Whole electrons as constraints: HCAs as the C–As bond stretches, (8e, 8o)

The model geometry is linear, with these bond lengths in Å: C–As 1.64; C–H 1.09. From there C–As is set to r = 1.64, 3.3, 4.1 and 5.2 Å, the pieces moving rigidly. At each point H is the Coulomb Hamiltonian of 8 electrons in the 8 active orbitals of a ¹A₁ CASSCF/def2-SVP solution, with 16 inner orbitals (9 a₁, 1 a₂, 3 b₁, 3 b₂) kept full. This finite model is defined by its integrals in double precision, and its lower bounds say nothing about the continuum.

The active orbitals are rotated to diagonalize their Löwdin population on one side of the bond, A (C and H), assigned to A if that exceeds ½, and made natural within each side. At 5.2 Å, A has orbitals 1, 2, 3, 4 and 5 of these (C2v labels):
1 (a₁): σ(C–H); C 2s 43%, H 1s 40%
2 (a₁): σ on C; C 2p 54%, C 2s 42%
3 (b₁): C 2pπ
4 (b₂): C 2pπ
5 (a₁): σ*(C–H); H 1s 53%, C 2p 30%
6 (b₁): As 4pπ
7 (b₂): As 4pπ
8 (a₁): As 4pσ

E(r) is H's lowest singlet eigenvalue, in millihartree (mEh) from −2272.393 hartree, and the stretching energy is E(5.2 Å) − E(1.64 Å). Do the density-matrix lower bounds share out fractions of an electron, and what does it buy to forbid that?

Energy bounds are rounded outwards (lower ones down, upper ones up). The gaps and percentages that follow come from the printed numbers.

⟨H⟩ is linear in the one- and two-electron density matrices (the moments), so its minimum under conditions that every state obeys is a lower bound, here certified in interval arithmetic. The minimizing moments are called the optimum. With annihilators a, occupations n = a†a and their total N, ⟨B†B⟩ ≥ 0 for any linear combination B of monomials aa (D), a†a† (Q) or a†a (G). For aaa (T1) or a†aa (T2), the three-electron terms cancel in ⟨B†B + BB†⟩ ≥ 0. The moments are spin-invariant, and obey the sum rules ⟨X(N − 8)⟩ = ⟨XS_z⟩ = 0 for X = 1 or a†a.

A count K, meaning a sum of occupations with integer coefficients, has integer eigenvalues, so ⟨(K − j)(K − j − 1)⟩ ≥ 0 for every whole j. This cut is linear in the moments. It says that if ⟨K⟩ has the fractional part f, then K's variance is at least f(1 − f), where G only asks for 0.

Full CI gives a numerically exact trial state Ψ, and a stretching energy of 212.732 mEh. Each lower bound below is followed by its gap to the trial energy, as a share of that. N_A counts the active electrons on A, and is listed by its mean and variance (rounded and uncertified).
r | E ≤ | N_A in Ψ | E ≥ by DQG | its N_A | E ≥ by DQG+T1+T2 | its N_A
1.64 Å | −0.383 | 4.928, 0.757 | −17.68 (8.1%) | 4.924, 0.705 | −1.549 (0.55%) | 4.928, 0.746
3.3 Å | 205.952 | 5.030, 0.053 | 190.06 (7.5%) | 5.044, 0.065 | 205.376 (0.27%) | 5.031, 0.054
4.1 Å | 211.703 | 5.004, 0.006 | 204.24 (3.5%) | 5.008, 0.010 | 211.580 (0.058%) | 5.004, 0.006
5.2 Å | 212.349 | 5.000, 0.000 | 206.75 (2.6%) | 5.000, 0.001 | 212.269 (0.038%) | 5.000, 0.000
At 5.2 Å neither optimum clearly breaks the cut for N_A, but other counts can still be too sharp.

At 5.2 Å, Ψ has the leading weights |21110111⟩ 0.986, |11111111⟩ 0.0058, |01112111⟩ 0.0053, |02111111⟩ 0.0013 (digits are occupations), and the mean occupations 1.98, 1.00, 1.00, 1.00, 0.02, 1.00, 1.00, 1.00. The DQG optimum has 1.97, 1.02, 0.99, 0.99, 0.03, 1.00, 1.00, 1.00. A search over coefficients 0 and ±1 now adds, at first one at a time, cuts that are violated by over 0.001 (n with no arrow counts both spins). Each line describes the optimum under the cuts above it, only the first few are shown, and a sum marked ≈ was taken before rounding. From DQG, each line's cut is the best of up to six tried.

From DQG, where E ≥ 206.75:
K = n₃↑ + n₄↑ + n₅↓ + n₆↑ + n₇↑ + n₈↑ − n₅↑ has the mean 2.4898 and the variance 0.2409, below 0.4898×0.5102 = 0.2499 (in Ψ, 2.4999 and 0.2736). Imposing ⟨(K − 2)(K − 3)⟩ ≥ 0 gives E ≥ 206.84, with 1.6% of the gap closed.
K = n₁↑ + n₂ + n₅ − n₇ has the mean 1.0319 and the variance 0.0230, below 0.0319×0.9681 = 0.0309 (in Ψ, 1.0102 and 0.0102). Imposing ⟨(K − 1)(K − 2)⟩ ≥ 0 gains next to nothing.
K = n₁↑ + n₂ + n₅ − n₆ has the mean 1.032 and the variance 0.017, below 0.032×0.968 = 0.031 (in Ψ, 1.010 and 0.010). Imposing ⟨(K − 1)(K − 2)⟩ ≥ 0 gains next to nothing.
K = n₆ + n₇ + n₈ − n₁↓ − n₂ − n₅ has the mean 0.9672 and the variance 0.0242, below 0.9672×0.0328 = 0.0317 (in Ψ, 0.9896 and 0.0107). Imposing ⟨K(K − 1)⟩ ≥ 0 gives E ≥ 206.88, with 2.3% of the gap closed so far.

At 3.3 Å, the orbitals are 1 [σ(C–H), a₁], 2 [σ on C, a₁], 3 [C 2pπ, b₁], 4 [C 2pπ, b₂], 5 [σ*(C–H), a₁], 6 [As 4pπ, b₁], 7 [As 4pπ, b₂] and 8 [As 4pσ, a₁], with the first 5 on A. Ψ has the leading weights |21110111⟩ 0.929, |22110110⟩ 0.039, |20110112⟩ 0.0089, |11111111⟩ 0.0054, and the mean occupations 1.98, 1.03, 1.00, 1.00, 0.02, 1.00, 1.00, 0.97. The DQG optimum has 1.97, 1.13, 0.96, 0.96, 0.03, 1.03, 1.03, 0.90.

From DQG, where E ≥ 190.06:
K = n₂ + n₅ + n₈ − n₃ − n₄ − n₇ has the mean −0.885 and the variance 0.053, below 0.115×0.885 = 0.102 (in Ψ, −0.977 and 0.041). Imposing ⟨K(K + 1)⟩ ≥ 0 gains next to nothing.
K = n₂ + n₅↓ + n₇ + n₈ − n₃ − n₆ has the mean 1.085 and the variance 0.026, below 0.085×0.915 = 0.078 (in Ψ, 1.013 and 0.018). Imposing ⟨(K − 1)(K − 2)⟩ ≥ 0 gains next to nothing.
K = n₁↓ + n₂ + n₅ + n₈ − n₄ has the mean 2.083 and the variance 0.042, below 0.083×0.917 = 0.076 (in Ψ, 2.013 and 0.016). Imposing ⟨(K − 2)(K − 3)⟩ ≥ 0 gains next to nothing.
K = n₁↑ + n₃ + n₄ + n₇ has the mean 3.931 and the variance 0.043, below 0.931×0.069 = 0.064 (in Ψ, 3.987 and 0.015). Imposing ⟨(K − 3)(K − 4)⟩ ≥ 0 gives E ≥ 190.17, with 0.7% of the gap closed so far.

The lower bounds after up to 65 such cuts each (at most 12 a round), with the share of each gap that the cut for N_A alone closes, and that all of them close (– if the search found none violated by over 0.001 at the start, or there was no gap):
r | DQG and cuts | N_A alone | all cuts | DQG+T1+T2 and cuts | N_A alone | all cuts
1.64 Å | −17.67 (8.1%) | – | 0.1% | −1.549 (0.55%) | – | –
3.3 Å | 190.46 (7.3%) | – | 2.5% | 205.376 (0.27%) | – | –
4.1 Å | 204.57 (3.4%) | – | 4.4% | 211.580 (0.058%) | – | –
5.2 Å | 207.10 (2.5%) | – | 6.3% | 212.269 (0.038%) | – | –

At 5.2 Å, DQG with cuts (6.4 s, the whole search included) is still looser than DQG+T1+T2 without (2.0 s). In this orbital space the stretching energy is at least 206.75 − (−0.383) = 207.133 mEh by DQG, and at least 212.269 − (−0.383) = 212.652 by DQG+T1+T2.